Weighted cluster bounds for the Hubbard model with correlated hopping on a chain with four-rings and five sites per cell at n = 3/2

Spin-½ electrons move on an infinite one-dimensional lattice with sites A, B, C, D and E in each cell. Each cell's bonds, with the far end's cell offset in brackets, are of four types:
  α: A–C, B–D
  β: A–D
  γ: B–C
  δ: B–E, E–C(1)
Coordination numbers are 2 for A, D and E, and 3 for B and C.

  H = Σ_bonds [−t T_ij + κ(X_ij + X_ji)] + Σ_sites U d_i,

with T_ij = Σ_σ (c†_iσ c_jσ + h.c.), n_i = n_i↑ + n_i↓, d_i = n_i↑ n_i↓ and X_ij = Σ_σ (c†_iσ c_jσ + h.c.) n_i,−σ. Here t = 1, κ = 0.6 and U = 8. There are n = 3/2 electrons per site, or 15/2 per cell, and e is the ground-state energy per site. How well do clusters of 2 to 8 sites bound e from below?

Bounds are rounded outwards (lower ones down, upper ones up), and levels are rounded down unless marked “about”. Unless stated otherwise, gaps and percentages come from the printed numbers.

Single bonds. Sharing each site's terms equally among its bonds writes H − μ Σ n_i, with μ = 8, as a sum of two-site operators h.
  α, 2 per cell (1 = A, 2 = C): h = −T_12 + 0.6(X_12 + X_21) + 4 d_1 + (8/3) d_2 − 4 n_1 − (8/3) n_2. With N = 0 to 4 electrons the lowest levels are 0, −10/3 − (1/3)√13 ≥ −4.5352, −6.8552, −103/15 and −20/3.
  β, 1 per cell (1 = A, 2 = D): h = −T_12 + 0.6(X_12 + X_21) + 4(d_1 + d_2) − 4(n_1 + n_2). The levels are 0, −5, −6 − 0.4√29 ≥ −8.1541, −8.2 and −8.
  γ, 1 per cell (1 = B, 2 = C): h = −T_12 + 0.6(X_12 + X_21) + (8/3)(d_1 + d_2) − (8/3)(n_1 + n_2). The levels are 0, −11/3, −4 − (4/15)√34 ≥ −5.5550, −83/15 and −16/3.
  δ, 2 per cell (1 = B, 2 = E): h = −T_12 + 0.6(X_12 + X_21) + (8/3) d_1 + 4 d_2 − (8/3) n_1 − 4 n_2. The levels are 0, −10/3 − (1/3)√13 ≥ −4.5352, −6.8552, −103/15 and −20/3.
A cell has ⟨Σ n_i⟩ = 7.5, so e ≥ [2 × (−6.8667) − 8.2 − 5.555 + 2 × (−6.8667) + 8 × 7.5]/5 ≥ 3.7556.

Upper bounds come from trial states. Uncorrelated sites, filled at random so as to minimize just the on-site terms, have energy 4. A Hartree–Fock state (local spins up to 0.25, a net spin of 0.25 per site) gives e ≤ 3.87336. Matrix-product states of bond dimension 16, 40 and 100 give e ≤ 3.83887, 3.83855 and 3.83848. A gap is the distance from a lower bound to 3.83848, relative to the energy 4 − 3.83848 = 0.16152 gained over the uncorrelated sites.

Anderson's clusters. Averaging a ground state over the lattice's symmetries keeps its energy and gives equivalent terms equal means. The equivalent sites are A ~ D and B ~ C. So if a cluster operator h has the same total coefficient, for each type of term, as one cell of H − μ Σ n_i, then 5e − 7.5μ = ⟨h⟩, which is at least the lowest level λ of h over all sectors of particle number and Sᶻ. Each bound has its own best μ, and a cluster's means refer to a mixture of the lowest states of h with the right density. Several clusters (I, II, …) may share h, and then their λ add. In equal sharing, each of them counts once for every symmetric copy that it has per cell. The table gives the lower bound on e when each total is shared equally, and when the shares are optimized. Sites are named by position, so B1 is site B of cell 1.
row | sites | shape | bonds | largest sector | equal weights | optimized | gap | seconds
(a) | A0 B0 D0; B0 C0 E0; A0 B0 C0 | path; path; path | 1α 1β; 1γ 1δ; 1α 1γ | 9 | 3.77407 | 3.79612 | 26% | 0.4
(b) | A0 B0 D0; B0 C0 E0; B0 E0 C1 | path; path; path | 1α 1β; 1γ 1δ; 2δ | 9 | 3.78609 | 3.79772 | 25% | 0.2
(c) | B0 C0 D0 E0; A0 B0 C0 D0; B0 D0 E0 C1 | star; 4-ring; path | 1α 1γ 1δ; 2α 1β 1γ; 1α 2δ | 36 | 3.78675 | 3.80364 | 22% | 1
(d) | A0 B0 C0 D0 E0; A0 B0 D0 E0 C1 | 4-ring, one dangling site; path | 2α 1β 1γ 1δ; 1α 1β 2δ | 100 | 3.81187 | 3.82510 | 8.3% | 3
(e) | A0 B0 C0 D0 E0; B0 C0 D0 E0 C1 | 4-ring, one dangling site; tree | 2α 1β 1γ 1δ; 1α 1γ 2δ | 100 | 3.81411 | 3.82523 | 8.2% | 2
(f) | A0 B0 C0 D0 E0 C1 | 4-ring, two dangling sites | 2α 1β 1γ 2δ | 400 | 3.81575 | 3.82731 | 6.9% | 1
(g) | A0 B0 C0 D0 E0 A1 C1 | 4-ring, three dangling sites | 3α 1β 1γ 2δ | 1225 | 3.82112 | 3.82806 | 6.5% | 4
(h) | B0 E0 A1 B1 C1 D1 E1 | 4-ring, three dangling sites | 2α 1β 1γ 3δ | 1225 | 3.82551 | 3.83395 | 2.8% | 3
(i) | B0 E0 A1 B1 C1 D1 E1 C2 | 4-ring, four dangling sites | 2α 1β 1γ 4δ | 4900 | 3.81603 | 3.83421 | 2.6% | 11
With equal weights (i) loses to some smaller cluster. Optimized, (f) with 6 sites beats every equal-weight row.

Number the sites as listed, from 1. Row (h) has bonds α 35 46, β 36, γ 45, δ 12 25 47. In its certificate, at μ = 8.04, h is the sum over rows of the coefficient times the average of the operators.
operators | equal share | mean at equal shares (uncertified) | optimized coefficient, rounded
T_ij on α bonds, total −2:
  T_35 | 1/2 | −0.51 | −1.12
  T_46 | 1/2 | −0.49 | −0.88
T_ij on δ bonds, total −2:
  T_12 | 1/3 | −0.86 | −0.27
  T_25 | 1/3 | −0.29 | −1.03
  T_47 | 1/3 | −0.40 | −0.7
d_i on A and D, total 16:
  d_3 | 1/2 | 0.54 | 8.35
  d_6 | 1/2 | 0.53 | 7.65
d_i on B and C, total 16:
  d_1 | 1/3 | 0.52 | −0.03
  d_4 | 1/3 | 0.46 | 8.47
  d_5 | 1/3 | 0.47 | 7.56
d_i on E, total 8:
  d_2 | 1/2 | 0.46 | 7.42
  d_7 | 1/2 | 0.49 | 0.58
X_ij on α bonds with i on A and D, total 1.2:
  X_35 | 1/2 | −0.56 | 0.66
  X_64 | 1/2 | −0.54 | 0.54
X_ij on α bonds with i on B and C, total 1.2:
  X_46 | 1/2 | −0.58 | 0.51
  X_53 | 1/2 | −0.59 | 0.69
X_ij on β bonds, total 1.2:
  X_36 | 1/2 | −0.62 | 0.61
  X_63 | 1/2 | −0.62 | 0.59
X_ij on γ bonds, total 1.2:
  X_45 | 1/2 | −0.51 | 0.68
  X_54 | 1/2 | −0.50 | 0.52
X_ij on δ bonds with i on B and C, total 1.2:
  X_12 | 1/3 | −0.87 | 0.06
  X_47 | 1/3 | −0.45 | 0.61
  X_52 | 1/3 | −0.33 | 0.53
X_ij on δ bonds with i on E, total 1.2:
  X_21 | 1/3 | −0.88 | 0.26
  X_25 | 1/3 | −0.32 | 0.71
  X_74 | 1/3 | −0.42 | 0.23
n_i on A and D, total −16.08:
  n_3 | 1/2 | 1.53 | −8.4
  n_6 | 1/2 | 1.53 | −7.68
n_i on B and C, total −16.08:
  n_1 | 1/3 | 1.52 | 0.02
  n_4 | 1/3 | 1.46 | −8.5
  n_5 | 1/3 | 1.46 | −7.6
n_i on E, total −8.04:
  n_2 | 1/2 | 1.46 | −7.45
  n_7 | 1/2 | 1.49 | −0.59
The terms that leave no choice add −T_36 − T_45.
With 0, 1, 2, … electrons the lowest levels are about 0.00, −10.20, −19.34, −27.13, −34.02, −39.98, −40.57, −40.88, −41.090, −41.128, −41.132, −41.129, −41.08, −40.81, −40.40. The proved minimum gives e ≥ [−41.13157 + 8.04 × 7.5]/5 ≥ 3.83368. A separate certificate, not shown, has less rounded coefficients, and its own minimum over all particle numbers gives 3.83395. Equal weights let ⟨T_25⟩ exceed ⟨T_12⟩ by 0.57, and the optimum brings both to about −0.53.

Reweighting (h) gains 0.00844, or 65% of its gap at equal weights. By the unrounded bounds of separate runs, reweighting only X_ij gives 54% of that gain, only T_ij gives 40%, only n_i gives 1% and only d_i gives 1%. Reweighting all but X_ij gives 71%, all but T_ij gives 86%, all but n_i gives 63% and all but d_i gives 63%.

The gap 0.00453 of (h) splits among the terms of H by the difference of their uncertified means:
term | coefficient per site | mean in the bound | in the best trial state | part of the gap
T_ij on α bonds | −0.4 | −0.48944 | −0.49663 | 0.00288
T_ij on β bonds | −0.2 | −0.59653 | −0.60040 | 0.00077
T_ij on γ bonds | −0.2 | −0.41278 | −0.42916 | 0.00328
T_ij on δ bonds | −0.4 | −0.52791 | −0.48331 | −0.01784
d_i on A and D | 3.2 | 0.53979 | 0.52975 | −0.03213
d_i on B and C | 3.2 | 0.48011 | 0.48416 | 0.01296
d_i on E | 1.6 | 0.47238 | 0.48375 | 0.01819
X_ij on α bonds with i on A and D | 0.24 | −0.53594 | −0.54350 | −0.00181
X_ij on α bonds with i on B and C | 0.24 | −0.55283 | −0.55616 | −0.00080
X_ij on β bonds | 0.24 | −0.63192 | −0.63890 | −0.00168
X_ij on γ bonds | 0.24 | −0.45845 | −0.47584 | −0.00417
X_ij on δ bonds with i on B and C | 0.24 | −0.57016 | −0.52039 | 0.01194
X_ij on δ bonds with i on E | 0.24 | −0.56029 | −0.50651 | 0.01291
These approximate parts add up to 0.00450.

Result: 3.83421 ≤ e ≤ 3.83848, a gap of 2.6%. The lower bound comes from row (i), by a separate certificate that is not shown. The best mean-field energy found, 3.87336, is too high by 0.03488 to 0.03915.